Enclosing the natural occupation numbers of beryllium oxide

Beryllium oxide, BeO, has a bond of 1.33 Å, with z pointing from Be to O. Ĥ is the Coulomb Hamiltonian of 8 electrons (4 more are frozen) in 8 orbitals: 3σ² 4σ² 1π⁴ of Hartree–Fock (RHF) in cc-pVTZ, and the 4 virtual combinations closest to the ANO-RCC-MB space. Its rounded integrals define a finite-basis problem, not the continuum one. Energies are in mEh, with totals counted from E(RHF) = −89.443 Eh. The Fock levels are 3σ −1150 (80% on O), 4σ −459 (95% on O), 1π −386 (80% on O), 5σ −38 (98% on Be), 2π 210 (80% on Be) and 6σ 514 (77% on Be). Percentages are uncertified weights of orbitals on atoms and, below, of vectors in excitations i → a of the RHF determinant (only the largest are listed).

ψ is the lowest of 492 ¹A₁ states (in C₂v), and n₁ ≥ … ≥ n₈ are the eigenvalues of its spin-summed one-electron density matrix. Given sharp floors L under its energy and β under the next level, bound them from the energies E and occupations of trial states φ: configuration interaction with at most a given number of unpaired electrons, the seniority. Bounds are rounded outwards. Widths are taken from the printed bounds; other table entries, intermediate steps and diagnostics use unrounded values.

As an exception, sums of occupations come from their rounded bounds. The margin (±) from Weyl's inequality is rounded up.

The second ¹A₁ level (81% 4σ → 5σ), rounded down, is β = 13. A verified Cholesky factorization of Ĥ − β plus a rank-one term proves that only ψ lies below it (this step needs the whole matrix, and is not timed below). A converged Temple bound gives L ≈ −84.7394. By Eckart, the angle between φ and ψ has sin²θ ≤ (E − L)/(β − L). Half of any orbital's occupation is a probability, sin²α, and no measurement separates two states by more than their angle, so α moves by at most θ. By min–max this holds for each n_k.

Seniority 4 lies 1.8000 above L, so θ ≤ arcsin √(1.8000/97.739) ≈ 0.1362. Its n₅ = 0.0589 has α = 0.1724, so ψ's lies between 2 sin²(0.1724 − θ) and 2 sin²(0.1724 + θ), in [0.002, 0.185]. Its n₄ = 1.9405 has α = 1.3975, so ψ's lies between 2 sin²(1.3975 − θ) and 2 sin²(1.3975 + θ), in [1.814, 1.998]. Weyl's inequality with the trace distance gives only n₅ = 0.0589 ± 0.272, which does not even prove it positive. The last column divides by the uncertified true n₅ = 0.0613.
φ | dimension | ms to find φ | E − L | θ ≤ | true θ (uncertified) | n₄ of φ | of ψ | n₅ of φ | of ψ | width/n₅
RHF | 1 | <0.1 | 84.7 | 1.20 | 0.34 | 2 | [0.266, 2] | 0 | [0, 1.734] | 28
seniority 0 | 70 | 0.7 | 54.4 | 0.842 | 0.30 | 1.9680 | [0.641, 2] | 0.0317 | [0, 1.358] | 22
seniority 2 | 230 | 4 | 48.6 | 0.783 | 0.29 | 1.9590 | [0.722, 2] | 0.0406 | [0, 1.277] | 21
seniority 4 | 398 | 13 | 1.80 | 0.137 | 0.037 | 1.9405 | [1.814, 1.998] | 0.0589 | [0.002, 0.185] | 3.0
seniority 6 | 478 | 17 | 0.221 | 0.0477 | 0.011 | 1.9383 | [1.901, 1.967] | 0.0611 | [0.032, 0.099] | 1.1

With seniority 6's θ ≤ 0.0477:
occupation | φ's natural orbital | in φ | α | in ψ
n₁ | 93% 3σ | 1.9944 | 1.5177 | [1.979, 2]
n₂ | 92% 4σ | 1.9563 | 1.4224 | [1.924, 1.980]
n₃, n₄ | 100% 1π | 1.9383 | 1.3942 | [1.901, 1.967]
n₅, n₆ | 100% 2π | 0.0611 | 0.1757 | [0.032, 0.099]
n₇ | 76% 5σ | 0.0439 | 0.1487 | [0.020, 0.077]
n₈ | 77% 6σ | 0.0068 | 0.0583 | [0.0002, 0.0224]

The weak occupations, from n₅ on, add up to [0.08, 0.30], while 8 less the others gives [0.08, 0.30]. Between 0.02 and 1.98, a common rule for choosing active orbitals, lie n₃ to n₆, and n₁, n₂, n₇ and n₈ remain undecided. Lowering L by 0.1 would widen n₅ to [0.027, 0.107], by 1 to [0.008, 0.161] and by 10 to [0, 0.441].

Varying Be–O, with new orbitals, seniority 6 gives:
Be–O | E − L | β − L | θ ≤ | n₄ of φ | of ψ | n₅ of φ | of ψ
1.20 Å | 0.113 | 101 | 0.0335 | 1.9484 (1π) | [1.925, 1.968] | 0.0508 (2π) | [0.031, 0.074]
1.33 Å | 0.221 | 98 | 0.0477 | 1.9383 (1π) | [1.901, 1.967] | 0.0611 (2π) | [0.032, 0.099]
1.60 Å | 0.375 | 92 | 0.0641 | 1.8703 (4σ) | [1.800, 1.927] | 0.1255 (5σ) | [0.070, 0.195]
1.80 Å | 0.250 | 94 | 0.0517 | 1.7878 (4σ) | [1.720, 1.848] | 0.2034 (5σ) | [0.145, 0.270]
2.10 Å | 0.0649 | 89 | 0.0271 | 1.7018 (4σ) | [1.662, 1.740] | 0.2836 (5σ) | [0.246, 0.323]